A quantum dot of 18 unit cubes in three layers

Layer 1:
· A B ·
C D E ·
F G H ·

Layer 2:
· · I ·
J K L ·
M N O P

Layer 3:
· · · ·
· Q · ·
· R · ·

Layers are stacked along z, with x to the right and y up the page. Bound the lowest eigenvalue λ of the continuum −∇² in the union of A to R, with ψ = 0 on its surface. Which shared faces matter most to the lower bound?

Bounds are rounded outwards (lower ones down, upper ones up). Gaps and losses come from the printed bounds.

Enlarging the dot lowers λ, so the enclosing 4×3×3 box gives λ ≥ π²(1/16 + 1/9 + 1/9) ≥ 2.810. The ball of the same volume 18, with a radius just under 1.6258, lies lower too (Faber–Krahn), so λ ≥ π²/1.6258² ≥ 3.733. Along a wall-to-wall chord of length ℓ, the kinetic energy is at least π²/ℓ² per unit probability. Summed over the axis-parallel chords through a point, 1/ℓ² is 1/9 + 1/9 + 1/9 = 1/3 in D and G; 1/16 + 1/9 + 1/4 = 61/144 in N and O; 1/9 + 1/9 + 1/4 = 17/36 in E, H, K and L; 1/16 + 1/4 + 1/4 = 9/16 in M; 1/9 + 1/4 + 1/4 = 11/18 in B, C, F and J; 1/9 + 1/4 + 1 = 49/36 in A, I, Q and R; and no less in P. So λ ≥ π²/3 ≥ 3.289.

A plane section, which costs at least its own lowest level (certified separately), can replace two of the chords. Each cube then pays for its section and for the chord normal to it.

normal | sections and their lower bounds | a cheapest cube | λ ≥
x | ADGKNQR 3.47; BEHILO 3.56; CFJM 4.93; P 19.73 | N: 3.47 + π²/16 | 4.08
y | FGHMNOPR 3.20; CDEJKLQ 3.26; ABI 9.58 | G: 3.20 + π²/9 | 4.29
z | ABCDEFGH 2.72; IJKLMNOP 3.40; QR 12.33 | D: 2.72 + π²/9 | 3.81

The inscribed 3×2×2 box CDEFGHJKLMNO gives λ ≤ 11π²/18 ≤ 6.032. A better trial state mixes the normalized ground states of four boxes, each extended by zero: u₁ on CDEFGHJKLMNO (3×2×2, level 6.032), u₂ on ABDEGH (2×3×1, level 13.44), u₃ on BEHILO (1×3×2, level 13.44) and u₄ on DGKNQR (1×2×3, level 13.44). Where they overlap, (∫uᵢuⱼ, ∫∇uᵢ·∇uⱼ) is (0.394, 1.84) for u₁u₂; (0.290, 1.36) for u₁u₃; (0.580, 2.71) for u₁u₄; (0.360, 2.18) for u₂u₃; (0.174, 0.812) for u₂u₄. These are rounded to the safe side, and ψ = 20u₁ + u₂ + u₃ + 2u₄ has ∫ψ² ≥ 481.176 and ∫|∇ψ|² ≤ 2845.848, so λ ≤ 5.915.

Hersch's method gives each shared face its own number p, and adds p∫ψ² over that face to the energy on one side and −p∫ψ² on the other, which changes nothing in total. Each cube then separates into intervals with these Robin coefficients at their ends (∞ at walls), and λ is at least the lowest cube's level. The table gives each interval's two coefficients and its ground state, with rounded constants and coordinates measured within the cube, and adds up the exact levels, each rounded down.

cube | x ends: ground state | y | z | level ≥
A | (∞, −0.2): sin(1.43x) | (−2.6, ∞): sinh(2.57(1−y)) | (∞, ∞): sin(πz) | 2.05 − 6.61 + 9.86 = 5.30
B | (0.2, ∞): sin(1.69(1−x)) | (−1.4, ∞): sinh(1.14(1−y)) | (∞, 0.8): sin(1.96z) | 2.85 − 1.31 + 3.83 = 5.37
C | (∞, −0.9): sin(0.542x) | (0.1, ∞): sin(1.63(1−y)) | (∞, −0.1): sin(1.50z) | 0.29 + 2.66 + 2.26 = 5.21
D | (0.9, 0.4): cos(1.06x − 0.70) | (0.1, 2.6): sin(1.22(1−y) + 0.44) | (∞, 0.1): sin(1.63z) | 1.12 + 1.47 + 2.66 = 5.25
E | (−0.4, ∞): sin(1.26(1−x)) | (0.2, 1.4): cos(1.09y − 0.18) | (∞, 0): sin(πz/2) | 1.59 + 1.18 + 2.46 = 5.23
F | (∞, −0.6): sin(1.05x) | (∞, −0.1): sin(1.50y) | (∞, −0.2): sin(1.43z) | 1.10 + 2.26 + 2.05 = 5.41
G | (0.6, 0.5): cos(1.00x − 0.54) | (∞, −0.1): sin(1.50y) | (∞, −0.2): sin(1.43z) | 1.00 + 2.26 + 2.05 = 5.31
H | (−0.5, ∞): sin(1.17(1−x)) | (∞, −0.2): sin(1.43y) | (∞, −0.3): sin(1.35z) | 1.35 + 2.05 + 1.82 = 5.22
I | (∞, ∞): sin(πx) | (−2.3, ∞): sinh(2.25(1−y)) | (−0.8, ∞): sin(0.759(1−z)) | 9.86 − 5.06 + 0.57 = 5.37
J | (∞, −1): x | (0.1, ∞): sin(1.63(1−y)) | (0.1, ∞): sin(1.63(1−z)) | 2.66 + 2.66 = 5.32
K | (1, 0.4): cos(1.09x − 0.74) | (0.2, ∞): sin(1.69(1−y)) | (−0.1, 2.7): sin(1.09(1−z) + 0.39) | 1.19 + 2.85 + 1.19 = 5.23
L | (−0.4, ∞): sin(1.26(1−x)) | (0, 2.3): cos(1.12y) | (0, ∞): cos(πz/2) | 1.59 + 1.25 + 2.46 = 5.30
M | (∞, −0.9): sin(0.542x) | (∞, −0.1): sin(1.50y) | (0.2, ∞): sin(1.69(1−z)) | 0.29 + 2.26 + 2.85 = 5.40
N | (0.9, 0.9): cos(1.25x − 0.62) | (∞, −0.2): sin(1.43y) | (0.2, 2.6): sin(1.27(1−z) + 0.45) | 1.55 + 2.05 + 1.61 = 5.21
O | (−0.9, 3.8): sinh(0.516(1−x) + 0.14) | (∞, 0): sin(πy/2) | (0.3, ∞): sin(1.74(1−z)) | −0.27 + 2.46 + 3.03 = 5.22
P | (−3.8, ∞): sinh(3.80(1−x)) | (∞, ∞): sin(πy) | (∞, ∞): sin(πz) | −14.42 + 9.86 + 9.86 = 5.30
Q | (∞, ∞): sin(πx) | (0.1, ∞): sin(1.63(1−y)) | (−2.7, ∞): sinh(2.67(1−z)) | 9.86 + 2.66 − 7.16 = 5.36
R | (∞, ∞): sin(πx) | (∞, −0.1): sin(1.50y) | (−2.6, ∞): sinh(2.57(1−z)) | 9.86 + 2.26 − 6.61 = 5.51

Hence λ ≥ 5.21, set by C and N, which beats the planes' 4.29. Subdividing tightens this. Each row below uses the optimal p on its grid for the lower bound, and Rayleigh–Ritz with piecewise triquadratic functions for the upper one. Graded parts grow as 1:3:5 from both ends.

parts per side | numbers p | functions | lower | upper | gap/upper | time
1 | 29 | 63 | 5.28 | 5.62 | 6.0% | 9 ms
2 equal | 332 | 791 | 5.35 | 5.56 | 3.8% | 50 ms
4 equal | 3056 | 7695 | 5.438 | 5.532 | 1.7% | 0.7 s
4 graded | 3056 | 7695 | 5.463 | 5.525 | 1.1% | 0.6 s
6 graded | 10764 | 27623 | 5.489 | 5.521 | 0.58% | 8.5 s

The undivided cubes give 5.280 with optimal p. Here one face at a time is held at p = 0, a plain Neumann cut, and the others are re-optimized.

face | size of its best p | λ ≥ | loss
K–Q | 2.69 | 5.028 | 0.252
N–R | 2.68 | 5.035 | 0.245
A–D | 2.61 | 5.046 | 0.234
J–K | 1.00 | 5.171 | 0.109
M–N | 0.99 | 5.179 | 0.101
I–L | 2.28 | 5.189 | 0.091
N–O | 0.86 | 5.193 | 0.087
C–D | 0.88 | 5.206 | 0.074
O–P | 3.81 | 5.221 | 0.059
B–E | 1.45 | 5.222 | 0.058
K–L | 0.50 | 5.235 | 0.045
F–G | 0.61 | 5.252 | 0.028
D–E | 0.35 | 5.261 | 0.019
G–H | 0.46 | 5.262 | 0.018

No other face costs more than the last row. The largest p, 3.81 at O–P, isn't the most needed: its two cubes hold 5.1% of the best trial state, and those of K–Q hold 18%.